Dicke model of 4 qubits

N = 4 qubits with Pauli matrices X, Y, Z couple to an untruncated mode through q = a + a† and y = ΣXᵢ/√N. In units of a's quantum,
H = a†a + 2ΣZᵢ + 0.2qy.
Enclose the ground energy E over all spin sectors, and ⟨q²⟩.

Bounds and percentage ranges are rounded outwards (lower ends down, upper ends up). Gaps and percentage errors come from the printed numbers.

With |A|² = A†A, a†a = |a − a†|²/4 + q²/4 − 1/2, so the commuting coordinates x = (q, y) have the potential xᵀKx/4, with K = [1, 0.4; 0.4, 0]. The qubits' splitting is Δ = 4. If their total spin were an oscillator (Holstein–Primakoff), the squared frequencies would be the eigenvalues of diag(1, 4)(K + diag(0, 4)), so z² − 17z + 15.36 = 0 and z ≈ 0.957, 16.0. The unrounded roots estimate E as (Σ√z − 5)/2 − 8 ≈ −8.0080947. A product state with ⟨X⟩ = 0, and each mode in its best Gaussian state, gives E ≤ −8.000000. Ritz's method on 405 permutation-symmetric states about it gives E ≤ −8.008083, a gain of C ≈ 0.00808.

From below, subtract |A|²/4 for one operator A on each mode and each qubit, as if the ground state were a Gaussian in x.
For a: A = (a − a†) + 0.987q + 0.0803y. Its commutator leaves (0.987 − 1)/2 = −0.0065.
For a qubit: A = −icY + 2.0014(X − y/√4) + (0.1604q + 1.9997y)/√4. Its own X has the weight 2.0014 + (1.9997 − 2.0014)/4 = 2.000975, so c = 4/2.000975 ≈ 1.9990255 makes the commutator supply 2Z. In the sum over the group, Σ(X − y/√N)² = N − y² and its cross terms cancel, so the group costs 4(c² + 2.0014²)/4 ≤ 8.001705.
Let W's rows be the linear forms in x that end each A. What is left of K is
K + diag(0, 2.0014²) − WᵀW = [0.00010284, −0.00000798; −0.00000798, 0.00035378].
That is positive semidefinite, with the nonzero pivots 1.0e-4, 3.5e-4, so E ≥ −0.0065 − 8.001705 = −8.008205.

With more digits, and with parts of W left out:
restriction | lower bound | gap/C | time
no x in the mode's A (adiabatic) | −8.501 | 61 | 10 ms
W diagonal | −8.214 | 25 | 10 ms
no q in the qubits' A | −8.041 | 4.1 | 9 ms
no y in the mode's A | −8.0101 | 0.25 | 10 ms
no restriction | −8.008090 | 8.7e-4 | 8 ms
The oscillator estimate is too low by 0.058% to 0.15% of C.

Re-optimized squares give H + 0.002q² ≥ −8.006055 and H − 0.002q² ≥ −8.010134. Subtracting E ≤ −8.008083 and dividing shows 1.014 ≤ ⟨q²⟩ ≤ 1.0255 in the ground state, where a's vacuum has 1.

With one thing changed, and C taken afresh in each row:
change | product state's energy (⟨X⟩ = 0) | oscillator estimate | E | gap/C
mode–qubit couplings × 0.25 | −8.0000000 | −8.0005004 | [−8.0005011, −8.0005003] | 0.0016
× 0.5 | −8.0000000 | −8.0020058 | [−8.0020062, −8.0020051] | 5.5e-4
× 0.75 | −8.0000000 | −8.0045297 | [−8.0045287, −8.0045263] | 5.3e-4
× 1.5 | −8.000000 | −8.018493 | [−8.018464, −8.018434] | 0.0016
× 2 | −8.00000 | −8.03362 | [−8.03352, −8.03341] | 0.0033
each N × 4 | −32.0000000 | −32.0080947 | [−32.0080944, −32.0080920] | 3.0e-4
each N × 20 | −160.0000000 | −160.0080947 | [−160.0081010, −160.0080941] | 8.5e-4